A stack of three layers of electrons

Fermions with the Coulomb interaction fill parallel planes, each with density 1/(πr_s²) and a neutralizing background in that plane, with no tunnelling. In Hartree units, we bound the ground-state energy per particle, ε, for d = 8, 20 and 50.

Layer | Height z | Charge | r_s | Flavours | Principal masses
1 | 0 | −1 | 40 | 2 | 2, 8
2 | d | −1 | 20 | 6 | 1, 4
3 | 2d | −1 | 20 | 1 | 5

Bounds on ε are rounded outwards (lower ones down, upper ones up). Gaps and the trial's gain come from the printed numbers.

A layer with ν flavours has kinetic energy at least t = 1/(ν m r_s²), and its Fermi sea has the exchange energy −8/(3π√ν r_s), with m the masses' geometric mean and exchange reduced by the ellipse. From above, each layer is independently a sea, a polarized sea or a crystal (a polarized determinant of Gaussians on a triangular lattice). Let x be its share of the particles.

Layer | Share x | t | Exchange | Best state | Kinetic | Potential
1 | 1/9 | 0.0000781 | −0.0146 | crystal | 0.00102 | −0.02666
2 | 4/9 | 0.000208 | −0.0168 | crystal | 0.00433 | −0.05139
3 | 4/9 | 0.000500 | −0.0424 | crystal | 0.00225 | −0.05298
So Σxt = 0.00032 and ε ≤ −0.0463.

From below (Onsager, Lieb–Narnhofer), smear each charge of layer i, and its background, over a ball of radius Rᵢ, and let zᵢⱼ be the layers' distances. By Newton's theorem that can only lower repulsion. The smeared energy is positive, once the self-energies 3x/(5R) are added. A sheet's potential is −2πn|z|, so unsmearing the backgrounds costs xᵢ⟨|zᵢⱼ + h − h′| − zᵢⱼ⟩/r_s,j² for each ordered pair of layers, h and h′ being heights in their balls. Within a layer that's 18xR/(35r_s²). For hollow shells 3/5 and 18/35 become 1/2 and 2/3.

d = 8 | 1 | 2 | 3
R | 18.1 | 15.6 | 16
R/r_s | 0.45 | 0.78 | 0.80
self-energy | 0.00368 | 0.01709 | 0.01667
own background | 0.00065 | 0.00891 | 0.00914
The overlap 2–3 (15.6 + 16 > 8) costs 0.00544, 1–2 (18.1 + 15.6 > 8) costs 0.00160 and 1–3 (18.1 + 16 > 16) costs 0.00032. So ε ≥ 0.00032 − 0.03744 − 0.01870 − 0.00736, which certifies −0.0632.

d = 20 | 1 | 2 | 3
R | 26.2 | 18.8 | 19.4
R/r_s | 0.66 | 0.94 | 0.97
self-energy | 0.00254 | 0.01418 | 0.01375
own background | 0.00094 | 0.01074 | 0.01109
The overlap 2–3 (18.8 + 19.4 > 20) costs 0.00088 and 1–2 (26.2 + 18.8 > 20) costs 0.00054. The remaining overlap 1–3 costs less than 0.00001. So ε ≥ 0.00032 − 0.03047 − 0.02277 − 0.00143, which certifies −0.0544.

d = 50 | 1 | 2 | 3
R | 42 | 22 | 22
R/r_s | 1.1 | 1.1 | 1.1
self-energy | 0.00159 | 0.01212 | 0.01212
own background | 0.00150 | 0.01257 | 0.01257
The overlap 1–2 (42 + 22 > 50) costs 0.00001. So ε ≥ 0.00032 − 0.02583 − 0.02664 − 0.00001, which certifies −0.0522.

ε ≥ | d = 8 | d = 20 | d = 50
equal shells | −0.0663 (R = 12.8) | −0.0569 (R = 15.6) | −0.0550 (R = 18.1)
unequal shells | −0.0662 | −0.0566 | −0.0543
unequal balls | −0.0632 | −0.0544 | −0.0522
best gap/0.0466, the trial's gain over Σxt | 36% | 17% | 13%